Is there a bond in the 12nσ state of BH⁵⁺?

An electron in ℝ³ has H = −½Δ − 5/r_A − 1/r_B in atomic units, with A and B fixed R apart. In ξ = (r_A+r_B)/R and η = (r_B−r_A)/R, the level that becomes 12n in the united atom, 12nσ, has axial angular momentum m = 0, one node in ξ and 10 nodes in η. With its energy E(R), does W = E + 5/R have a well, or dip under its limit at infinite R?

Bounds are rounded outwards (lower ones down, upper ones up), with the well's depth rounded down and distances after "good to" up. The percentage comes from the printed numbers.

The levels 2sσ, 3pσ, … differ only in η nodes and never cross. At large R the first 10 go to A's n = 2 to 10 and B's n = 2, so 12nσ ends at −25/242 on A, with n = 11 and parabolic numbers n₁ = 1, n₂ = 9. There W ≈ −0.1033 + 4/R − 132/(5R²) − 638.9/R³ (uncertified), which repels at long range through the charges 1 and 4 of the fragments.

With E = −2p²/R², 2r_Ar_B(H−E) is the sum of X = −∂(ξ²−1)∂ + p²(ξ²−1) − 6Rξ on ξ > 1 and Y = −∂(1−η²)∂ + p²(1−η²) − 4Rη on |η| < 1. X's second eigenvalue α and Y's eleventh β grow with p and cancel at the level, so 12nσ lies above a trial energy exactly when α + β > 0 there. On Laguerre and Legendre series, X and Y are diagonal plus a sum of squares. Dropping the squares beyond a cut gives exact floors under α and β, and zeroing the coefficients beyond it gives ceilings.
An uncertified scan of the curve suggests three distances, and their energies the trial value W = −0.0565, where p² = 2.5R + 0.02825R²:
R = 50, p² ≈ 195.63: α ≥ −248 and β ≥ 249, so α + β ≥ 1.
R = 60, p² ≈ 251.70: α ≤ −298.5 and β ≤ 298.3, so α + β ≤ −0.2.
R = 70, p² ≈ 313.43: α ≥ −349.1 and β ≥ 349.6, so α + β ≥ 0.5.
So W is under −0.0565 at 60 but above it at 50 and 70, and has a minimum between. Shorter cuts at N Laguerre and L Legendre terms show how many that takes:
N | L | W(50) ≥ | W(60) ≤ | W(70) ≥ | well? | time
3 | 16 | −0.14420 | −0.04178 | −0.37056 | undecided | 20 ms
3 | 18 | −0.12243 | −0.04918 | −0.24367 | undecided | 20 ms
3 | 20 | −0.07438 | −0.05512 | −0.13067 | undecided | 30 ms
4 | 23 | −0.05670 | −0.05663 | −0.10493 | undecided | 30 ms
4 | 26 | −0.05605 | −0.05671 | −0.05752 | undecided | 30 ms
5 | 29 | −0.05527 | −0.05674 | −0.05611 | yes | 30 ms

Closer triples narrow it. W(56) is at least 0.00010 under W(54) and 7.4×10⁻⁵ under W(58). W(56) is at least 2.3×10⁻⁸ under W(55.8) and 1.7×10⁻⁶ under W(56.2). W(55.9) is at least 1.0×10⁻⁸ under W(55.88) and 7.2×10⁻⁹ under W(55.92). So a minimum lies within 0.02 of 55.9, where W ≤ −0.05697.

Here are more enclosures along 12nσ. The kinetic energy T, and W's slope, which the virial theorem gives as −(W+T)/R from unrounded values, are uncertified.
R | E | W + 25/242 | T | slope
34 | [−0.1663, −0.1662] | [0.0840, 0.0842] | 0.173 | −0.0045
45 | [−0.16070, −0.16069] | [0.05371, 0.05373] | 0.118 | −0.0015
56 | [−0.14626, −0.14625] | [0.04633, 0.04635] | 0.0567 | 4.3×10⁻⁶
71.3 | [−0.12619, −0.12618] | [0.04724, 0.04726] | 0.0559 | 2.7×10⁻⁶
89 | [−0.11918, −0.11917] | [0.04030, 0.04032] | 0.0966 | −0.00038
140 | [−0.1121, −0.1120] | [0.0269, 0.0271] | 0.101 | −0.00018

To cover the gaps between these points, note that the product RE falls as R grows, with slope −T. So a floor under E at R keeps W ≥ −0.0577 inwards as far as (RE + 5)/(−0.0577):
E(71.3) ≥ −0.1262 gives RW ≥ −3.99806, good to 69.3.
E(69.3) ≥ −0.1283 gives RW ≥ −3.89119, good to 67.5.
E(67.5) ≥ −0.1303 gives RW ≥ −3.79525, good to 65.8.
E(65.8) ≥ −0.1323 gives RW ≥ −3.70534, good to 64.3.
E(64.3) ≥ −0.1342 gives RW ≥ −3.62906, good to 62.9.
E(62.9) ≥ −0.1361 gives RW ≥ −3.56069, good to 61.8.
E(61.8) ≥ −0.1376 gives RW ≥ −3.50368, good to 60.8.
E(60.8) ≥ −0.139 gives RW ≥ −3.4512, good to 59.82.
E(59.82) ≥ −0.14035 gives RW ≥ −3.395737, good to 58.86.
E(58.86) ≥ −0.14179 gives RW ≥ −3.3457594, good to 57.99.
In all, 25 steps reach 0, the shortest 0.70 long at R = 55.7. W ≥ −0.0571 takes 64 steps (1.4 s). W ≥ −0.05699 takes 162 steps (3.2 s).

So the least W for R ≤ 71.3 is in [−0.05699, −0.05697], a gap of 2.2% of the depth 0.000911 that comes next. Leaving the well outwards costs at least 0.000911 hartree, as W(71.3) ≥ −0.056059. Its bottom is at least 0.046 above −25/242, so this well is only metastable.